Weighted cluster bounds for the Kondo–Heisenberg model on the comb at n = 3/4

Spin-½ electrons move on an infinite one-dimensional lattice with sites A and B in each cell. Each site i also has a localized spin ½, labelled i′. Each cell's bonds, with the far end's cell offset in brackets, are of two types:
  α (backbone): A–A(1), with t = 1, J′ = 0.2
  β (teeth): A–B, with t = 1.5, J′ = 0.45
Coordination numbers are 3 for A, and 1 for B.

  H = Σ_bonds [−t T_ij + J′ S_i′·S_j′] + Σ_sites J_K S_i·S_i′,

with T_ij = Σ_σ (c†_iσ c_jσ + h.c.), n_i = n_i↑ + n_i↓ and S_i the spin at i. Here J_K = 1.5. There are n = 3/4 electrons per site, or 3/2 per cell, and e is the ground-state energy per site. How well do clusters of 2 to 5 sites bound e from below?

Bounds are rounded outwards (lower ones down, upper ones up), and levels are rounded down unless marked “about”. Unless stated otherwise, gaps and percentages come from the printed numbers.

Single bonds. Sharing each site's terms equally among its bonds writes H − μ Σ n_i, with μ = −2.7, as a sum of two-site operators h.
  α, 1 per cell (1 = A, 2 = A): h = −T_12 + 0.2 S_1′·S_2′ + 0.5(S_1·S_1′ + S_2·S_2′) + 0.9(n_1 + n_2). With N = 0 to 4 electrons the lowest levels are −0.15, 0.725 − 0.05√439 ≥ −0.3227, −0.4042, 2.525 − 0.05√439 ≥ 1.4773 and 3.45.
  β, 1 per cell (1 = A, 2 = B): h = −1.5 T_12 + 0.45 S_1′·S_2′ + 0.5 S_1·S_1′ + 1.5 S_2·S_2′ + 0.9 n_1 + 2.7 n_2. The levels are −0.3375, −0.3361, −0.3297, 2.7169 and 6.8625.
A cell has ⟨Σ n_i⟩ = 1.5, so e ≥ [−0.4042 − 0.3375 − 2.7 × 1.5]/2 ≥ −2.3959.

Upper bounds come from trial states. Uncorrelated sites, filled at random so as to minimize just the on-site terms, have energy −0.84375. A Fermi sea among frozen local spins (hardly any net spin) gives e ≤ −1.5555. Matrix-product states of bond dimension 16, 40 and 100 give e ≤ −1.7183, −1.7350 and −1.7399. A gap is the distance from a lower bound to −1.7399, relative to the energy −0.84375 + 1.7399 ≈ 0.8962 gained over the uncorrelated sites.

Anderson's clusters. Averaging a ground state over the lattice's symmetries keeps its energy and gives equivalent terms equal means. So if a cluster operator h has the same total coefficient, for each type of term, as one cell of H − μ Σ n_i, then 2e − 1.5μ = ⟨h⟩, which is at least the lowest level λ of h over all sectors of particle number and Sᶻ. Each bound has its own best μ, and a cluster's means refer to a mixture of the lowest states of h with the right density. The table gives the lower bound on e when each total is shared equally, and when the shares are optimized. Sites are named by position, so B1 is site B of cell 1.
row | sites | shape | bonds | largest sector | equal weights | optimized | gap | seconds
(a) | A0 B0 A1 | path | 1α 1β | 56 | −2.1321 | −2.0629 | 36% | 0.1
(b) | A0 B0 A1 B1 | path | 1α 2β | 346 | −1.9367 | −1.9367 | 22% | 0.1
(c) | A0 A1 B1 A2 | star | 2α 1β | 346 | −2.0768 | −1.8750 | 15% | 0.3
(d) | A0 B0 A1 B1 A2 | tree | 2α 2β | 2252 | −1.9471 | −1.8275 | 9.8% | 3
With equal weights (d) loses to some smaller cluster. Optimized, (c) with 4 sites beats every equal-weight row.

Number the sites as listed, from 1. Row (a) has bonds α 13, β 12. Its optimized weights, at μ = −1.04, round to
  h = −T_13 − 1.5 T_12 + 1.21 S_1·S_1′ + 0.29 S_3·S_3′ + 1.5 S_2·S_2′ + 0.2 S_1′·S_3′ + 0.45 S_1′·S_2′ + 0.99 n_1 + 0.05 n_3 + 1.04 n_2.
With 0, 1, 2, … electrons the lowest levels are about −0.36, −1.58, −2.566, −2.564, −1.89, 0.69, 3.80. The proved minimum gives e ≥ [−2.5665 − 1.04 × 1.5]/2 ≥ −2.0633. A separate certificate, not shown, has less rounded coefficients, and its own minimum over all particle numbers gives −2.0629.

Row (c) has bonds α 12 24, β 23. In its certificate, at μ = −1.1, h is the sum over rows of the coefficient times the average of the operators.
operators | equal share | mean at equal shares (uncertified) | optimized coefficient, rounded
S_i·S_i′ on A, total 1.5:
  S_1·S_1′, S_4·S_4′ | 2/3 | −0.40 | 0
  S_2·S_2′ | 1/3 | −0.11 | 1.5
n_i on A, total 1.1:
  n_1, n_4 | 2/3 | 0.65 | 0
  n_2 | 1/3 | 1.09 | 1.1
The terms that leave no choice add −(T_12 + T_24)/2 − 1.5 T_23 + 1.5 S_3·S_3′ + 0.2(S_1′·S_2′ + S_2′·S_4′)/2 + 0.45 S_2′·S_3′ + 1.1 n_3.
The levels are about −0.35, −1.41, −2.100, −2.100, −2.100, −2.03, −1.70, 0.90, 4.05. The proved minimum gives e ≥ [−2.0999 − 1.1 × 1.5]/2 ≥ −1.8750. Equal weights let ⟨n_2⟩ exceed ⟨n_1⟩ by 0.44, and the optimum brings both to about 0.82.

Reweighting (c) gains 0.2018, or 60% of its gap at equal weights. By the unrounded bounds of separate runs, reweighting only n_i gives 36% of that gain and only S_i·S_i′ gives 29%.

The gap 0.1351 of (c) splits among the terms of H by the difference of their uncertified means:
term | coefficient per site | mean in the bound | in the best trial state | part of the gap
T_ij on α bonds | −0.5 | 0.902 | 0.765 | 0.069
T_ij on β bonds | −0.75 | 1.304 | 1.222 | 0.062
S_i·S_i′ on A | 0.75 | −0.160 | −0.129 | 0.023
S_i·S_i′ on B | 0.75 | −0.232 | −0.281 | −0.037
S_i′·S_j′ on α bonds | 0.1 | −0.116 | −0.065 | 0.005
S_i′·S_j′ on β bonds | 0.225 | −0.623 | −0.564 | 0.013

Result: −1.8275 ≤ e ≤ −1.7399, a gap of 9.8%. The lower bound comes from row (d), by a separate certificate that is not shown. The best mean-field energy found, −1.5555, is too high by 0.1844 to 0.2720.